Rydberg blockade on a 9×5 array, at detuning Δ = 2

45 atoms sit on a square grid of spacing 1:
  1  2  3  4  5
  6  7  8  9 10
 11 12 13 14 15
 16 17 18 19 20
 21 22 23 24 25
 26 27 28 29 30
 31 32 33 34 35
 36 37 38 39 40
 41 42 43 44 45
A radius of 1.2 blockades 76 pairs. No such pair may be doubly excited. In units of half the Rabi frequency, H = −Σ σˣᵢ − Δk on the allowed configurations, where k counts excited atoms and Δ = 2. Bound the lowest energy E₀.

Bounds, including those on Hψ/ψ, ⟨k⟩ and the cliques' levels, are rounded outwards (lower ones down, upper ones up). Widths come from the printed bounds.

Keeping the blockade only inside the cliques {1,6}, {2,7}, {3,8}, {4,5}, {9,10}, {11}, {12,17}, {13,14}, {15,20}, {16,21}, {18,19}, {22,23}, {24,25}, {26,31}, {27,32}, {28,29}, {30,35}, {33,38}, {34,39}, {36,37}, {40,45}, {41,42}, {43,44} enlarges the space, which can only lower the energy. Each clique is then a superatom whose drive grows as √size, with lowest level −(2 + √(4 + 4×2))/2 > −2.733 and −(2 + √(4 + 4×1))/2 > −2.415, so E₀ ≥ −22×2.733 − 2.415 = −62.541. Keeping it inside the larger parts {1…22} and {23…45}, with 16,545 and 25,125 states, certified diagonalization gives E₀ ≥ −26.585 − 28.983 = −55.568.

Off-diagonal elements are ≤ 0, so E₀ ≥ min Hψ/ψ for any ψ > 0 (Barta). The N(k) configurations with k excitations leave at most F(k) atoms free to be excited. Take ψ = 1.39ᵏ. Then Hψ/ψ (last column) is lowest for an excited set that leaves the most free:
k | N | F | −k/1.39 − 2k − 1.39F ≥
0 | 1 | 45 | −62.55
1 | 45 | 42 | −61.1
2 | 914 | 39 | −59.65
3 | 11,112 | 37 | −59.59
4 | 90,447 | 35 | −59.53
5 | 522,528 | 33 | −59.47
6 | 2,217,382 | 31 | −59.41
7 | 7,060,833 | 29 | −59.35
8 | 17,101,603 | 27 | −59.29
9 | 31,775,340 | 25 | −59.23
10 | 45,529,930 | 23 | −59.17
11 | 50,470,829 | 21 | −59.11
12 | 43,375,231 | 19 | −59.05
13 | 28,958,479 | 17 | −58.99
14 | 15,062,843 | 15 | −58.93
15 | 6,134,235 | 13 | −58.87
16 | 1,971,567 | 11 | −58.81
17 | 506,207 | 9 | −58.75
18 | 105,535 | 7 | −58.68
19 | 18,162 | 6 | −60.01
20 | 2588 | 4 | −59.95
21 | 295 | 2 | −59.89
22 | 24 | 1 | −61.22
23 | 1 | 0 | −62.55
So this ψ gives E₀ ≥ −62.55. From above, ψ = 3.5ᵏ weights the rows by N×12.25ᵏ, mostly k = 17 (1.9%), k = 18 (4.9%), k = 19 (10.4%), k = 20 (18.2%), k = 21 (25.4%), k = 22 (25.3%) and k = 23 (12.9%). The unrounded weights give ⟨k⟩ ≥ 20.8526, so E₀ ≤ −(2 + 2/3.5)⟨k⟩ ≤ −53.62.

Now let ψ be any function of k. Barta gives E₀ ≥ −59.16 if every ratio r(k) = ψ(k+1)/ψ(k) has F(k)r(k) ≤ 59.16 − 2k − k/r(k−1). Rounding each down:
  r(0) = 59.16/45 → 1.3146
  r(1) = (59.16 − 2 − 1/1.3146)/42 → 1.3428
  r(2) = (59.16 − 4 − 2/1.3428)/39 → 1.3761
  r(3) = (59.16 − 6 − 3/1.3761)/37 → 1.3778
  then 1.3787, 1.3797, 1.381, 1.3824, 1.3841, 1.3863, 1.3889, 1.3923, 1.3969, 1.4031, 1.4121, 1.4259, 1.449, 1.4919, 1.5849, 1.5286, 1.519, 1.6675, 1.9665
and finally 59.16 − 46 − 23/1.9665 ≈ 1.5 ≥ 0. This is a tridiagonal eigenproblem with squared off-diagonals (k+1)F(k) = 45, 84, 117, 148, 175, 198, 217, 232, 243, 250, 253, 252, 247, 238, 225, 208, 187, 162, 133, 120, 84, 44, 23. Rayleigh's upper bound replaces F(k) by its mean (k+1)N(k+1)/N(k), giving 45, 81.2, 109, 130, 144, 153, 156, 155, 151, 143, 134, 124, 113, 102, 91.6, 82.3, 74.2, 67.5, 62.1, 57.0, 50.3, 39.4, 22.0.

Barta's and Rayleigh's bounds, each optimized separately, with parameters counted after symmetry and widths relative to the 7.68 that driving provably gains below −46:
  ψ(k), from the two tridiagonal eigenvalues (23 parameters): [−59.16, −53.68], 71%
The larger parts do better from below, and narrow that to [−55.568, −53.68], 25%.

Elsewhere ψ(k) gives [−9.79, −9.25] at Δ = −4, [−30.41, −23.59] at Δ = 0 and [−461.15, −461.09] at Δ = 20. For large Δ the ends approach −23Δ − 23/Δ and −23Δ − 22.0/Δ.